A rational local energy for a Morse-like well

(a) A particle on the line has H = −d²/dx² + V with V = e^(−3x) − 4e^(−2x) − 4e^(−x) (ħ²/2m = 1). E₀ is its lowest energy. Bound E₀ by Barta's inequality, with a polynomial factor in the positive function, and by a trial state.
(b) As in (a), with V = 2e^(−3x) − 4e^(−2x) − 4e^(−x).
(c) As in (a), with V = 4e^(−3x) − 4e^(−2x) − 4e^(−x).

Bounds are rounded outwards (lower ones down, upper ones up). Gaps and percentages come from the rounded numbers as printed.

(a) Put y = e^(−x) > 0, so that y′ = −y and V = y³ − 4y² − 4y.

If ψ > 0 and U = Hψ/ψ, the energy of any gψ is ∫ψ²(g′² + Ug²), so E₀ ≥ inf U.

Take ψ = φ = y⁴ e^(−3y/2). Then
  ψ′/φ = 3y/2 − 4
  ψ″/φ = 9y²/4 − 27y/2 + 16
  U = y³ − 25y²/4 + 19y/2 − 16
  U + 135/8 = y³ − 25y²/4 + 19y/2 + 7/8 = (y − 19/6)²(y + 1/12) + 17/432 ≥ 0
so E₀ ≥ −135/8 > −16.88.

Take ψ = (1 − y + 3y²/5)φ with φ = y^(19/5) e^(−11y/5). It is positive, as 3y²/5 − y + 1 = (3/5)(y − 5/6)² + 7/12. Then
  ψ′/φ = 33y³/25 − 142y²/25 + 7y − 19/5
  ψ″/φ = 363y⁴/125 − 2684y³/125 + 6043y²/125 − 1049y/25 + 361/25
  U = (3y⁵/5 − 788y⁴/125 + 3009y³/125 − 6043y²/125 + 949y/25 − 361/25)/(1 − y + 3y²/5)
  (3y² − 5y + 5)(U + 226/15) = 3y⁵ − 788y⁴/25 + 3009y³/25 − 4913y²/25 + 1717y/15 + 47/15 = (y − 11/6)²[3y(y − 69/20)² + (9/50)(y − 2)² + 59y/1200 + 89/450] + 251y/3600 + 787/16200 ≥ 0
so E₀ ≥ −226/15 > −15.07.

Upper bound. The mean energy of any trial state is at least E₀. Take ψ = φ = y^(19/3) e^(−7y/3), so that ψ′/φ = 7y/3 − 19/3. Averaging over the normalized φ², ⟨yⁿ⁺¹⟩/⟨yⁿ⟩ = (3n + 38)/14, so ⟨y⟩ = 19/7, ⟨y²⟩ = 779/98 and ⟨y³⟩ = 8569/343. Then
  kinetic = ⟨49y²/9 − 266y/9 + 361/9⟩ = 779/18 − 722/9 + 361/9 = 19/6
  potential = ⟨y³ − 4y² − 4y⟩ = 8569/343 − 1558/49 − 76/7 = −6061/343
and E₀ ≤ 19/6 − 6061/343 = −29849/2058 < −14.50.

So −15.07 ≤ E₀ ≤ −14.50, a gap of 8.8% of the zero-point energy (6.50). Numerically (uncertified) E₀ ≈ −14.554. On the same scale the lower bounds −16.88 and −15.07 miss it by 36% and 7.9%, and the upper by 0.83%.

(b) Put y = e^(−x) > 0, so that y′ = −y and V = 2y³ − 4y² − 4y.

Take ψ = φ = y^(7/3) e^(−5y/3). Then
  ψ′/φ = 5y/3 − 7/3
  ψ″/φ = 25y²/9 − 85y/9 + 49/9
  U = 2y³ − 61y²/9 + 49y/9 − 49/9
  U + 49/8 = 2y³ − 61y²/9 + 49y/9 + 49/72 = (y − 7/4)²(2y + 2/9) + 7y/72 ≥ 0
so E₀ ≥ −49/8 = −6.125.

Take ψ = (1 + 9y/4)φ with φ = y^(9/4) e^(−2y). Then
  ψ′/φ = 9y²/2 − 85y/16 − 9/4
  ψ″/φ = 9y³ − 119y²/4 + 817y/64 + 81/16
  U = (9y⁴/2 − 16y³ + 67y²/4 − 1073y/64 − 81/16)/(1 + 9y/4)
  (9y + 4)(U + 11/2) = 18y⁴ − 64y³ + 67y² − 281y/16 + 7/4 = 18(y² − 16y/9 + 1/4)² + (10/9)(y − 3/4)² + 5y/48 ≥ 0
so E₀ ≥ −11/2 = −5.5.

Upper bound. Take ψ = φ = y³ e^(−9y/4), so that ψ′/φ = 9y/4 − 3. Averaging over the normalized φ², ⟨yⁿ⁺¹⟩/⟨yⁿ⟩ = 2(n + 6)/9, so ⟨y⟩ = 4/3, ⟨y²⟩ = 56/27 and ⟨y³⟩ = 896/243. Then
  kinetic = ⟨81y²/16 − 27y/2 + 9⟩ = 21/2 − 18 + 9 = 3/2
  potential = ⟨2y³ − 4y² − 4y⟩ = 1792/243 − 224/27 − 16/3 = −1520/243
and E₀ ≤ 3/2 − 1520/243 = −2311/486 < −4.755.

A more flexible state does better. Take ψ = (1 − y/6)φ with φ = y³ e^(−2y), so that ψ′/φ = −y²/3 + 8y/3 − 3. Averaging over the normalized φ², ⟨yⁿ⁺¹⟩/⟨yⁿ⟩ = (n + 6)/4, so ⟨y⟩ = 3/2, ⟨y²⟩ = 21/8, ⟨y³⟩ = 21/4, ⟨y⁴⟩ = 189/16 and ⟨y⁵⟩ = 945/32. Then
  norm = ⟨y²/36 − y/3 + 1⟩ = 7/96 − 1/2 + 1 = 55/96
  kinetic = ⟨y⁴/9 − 16y³/9 + 82y²/9 − 16y + 9⟩ = 21/16 − 28/3 + 287/12 − 24 + 9 = 43/48
  potential = ⟨y⁵/18 − 7y⁴/9 + 29y³/9 − 8y²/3 − 4y⟩ = 105/64 − 147/16 + 203/12 − 7 − 6 = −697/192
and E₀ ≤ (43/48 − 697/192)/(55/96) = −105/22 < −4.772.

So −5.500 ≤ E₀ ≤ −4.772, a gap of 19% of the zero-point energy (3.75). Numerically (uncertified) E₀ ≈ −4.7916. On the same scale the lower bounds −6.125 and −5.500 miss it by 36% and 19%, and the upper bounds −4.755 and −4.772 by 0.98% and 0.52%.

(c) Put y = e^(−x) > 0, so that y′ = −y and V = 4y³ − 4y² − 4y.

Take ψ = φ = y^(3/2) e^(−2y). Then
  ψ′/φ = 2y − 3/2
  ψ″/φ = 4y² − 8y + 9/4
  U = 4y³ − 8y² + 4y − 9/4
  U + 9/4 = 4y³ − 8y² + 4y = 4y(y − 1)² ≥ 0
so E₀ ≥ −9/4 = −2.25.

Take ψ = (1 + 3y)φ with φ = y^(5/4) e^(−5y/2). Then
  ψ′/φ = 15y²/2 − 17y/4 − 5/4
  ψ″/φ = 75y³/4 − 35y² + 103y/16 + 25/16
  U = (12y⁴ − 107y³/4 + 19y² − 167y/16 − 25/16)/(1 + 3y)
  (3y + 1)(U + 39/20) = 12y⁴ − 107y³/4 + 19y² − 367y/80 + 31/80 = 12(y² − 107y/96 + 1/6)² + (71/768)(y − 248/355)² + 257/28400 ≥ 0
so E₀ ≥ −39/20 = −1.95.

Take ψ = (1 + 3y/2 + 31y²/12)φ with φ = y^(4/3) e^(−10y/3). Then
  ψ′/φ = 155y³/18 − 65y²/18 − y/6 − 4/3
  ψ″/φ = 775y⁴/27 − 2665y³/54 + 310y²/27 − 73y/18 + 16/9
  U = (31y⁵/3 − 892y⁴/27 + 1999y³/54 − 580y²/27 + y/18 − 16/9)/(1 + 3y/2 + 31y²/12)
  (31y² + 18y + 12)(U + 16/9) = 124y⁵ − 3568y⁴/9 + 3998y³/9 − 608y²/3 + 98y/3 = y(y − 7/6)²[124(y − 660/1519)² + 43944/74431] + 284y⁴/441 + y³/63 ≥ 0
so E₀ ≥ −16/9 > −1.778.

Upper bound. Take ψ = φ = y² e^(−14y/5), so that ψ′/φ = 14y/5 − 2. Averaging over the normalized φ², ⟨yⁿ⁺¹⟩/⟨yⁿ⟩ = 5(n + 4)/28, so ⟨y⟩ = 5/7, ⟨y²⟩ = 125/196 and ⟨y³⟩ = 1875/2744. Then
  kinetic = ⟨196y²/25 − 56y/5 + 4⟩ = 5 − 8 + 4 = 1
  potential = ⟨4y³ − 4y² − 4y⟩ = 1875/686 − 125/49 − 20/7 = −1835/686
and E₀ ≤ 1 − 1835/686 = −1149/686 < −1.674.

A more flexible state does better. Take ψ = (1 − y/4)φ with φ = y^(7/4) e^(−9y/4), so that ψ′/φ = −9y²/16 + 47y/16 − 7/4. Averaging over the normalized φ², ⟨yⁿ⁺¹⟩/⟨yⁿ⟩ = (2n + 7)/9, so ⟨y⟩ = 7/9, ⟨y²⟩ = 7/9, ⟨y³⟩ = 77/81, ⟨y⁴⟩ = 1001/729 and ⟨y⁵⟩ = 5005/2187. Then
  norm = ⟨y²/16 − y/2 + 1⟩ = 7/144 − 7/18 + 1 = 95/144
  kinetic = ⟨81y⁴/256 − 423y³/128 + 2713y²/256 − 329y/32 + 49/16⟩ = 1001/2304 − 3619/1152 + 18991/2304 − 2303/288 + 49/16 = 77/128
  potential = ⟨y⁵/4 − 9y⁴/4 + 23y³/4 − 2y² − 4y⟩ = 5005/8748 − 1001/324 + 1771/324 − 14/9 − 28/9 = −15029/8748
and E₀ ≤ (77/128 − 15029/8748)/(95/144) < −1.692.

So −1.778 ≤ E₀ ≤ −1.692, a gap of 5.0% of the binding energy. Numerically (uncertified) E₀ ≈ −1.7043. On the same scale the lower bounds −2.250, −1.950 and −1.778 miss it by 32%, 14% and 4.3%, and the upper bounds −1.674 and −1.692 by 1.8% and 0.72%.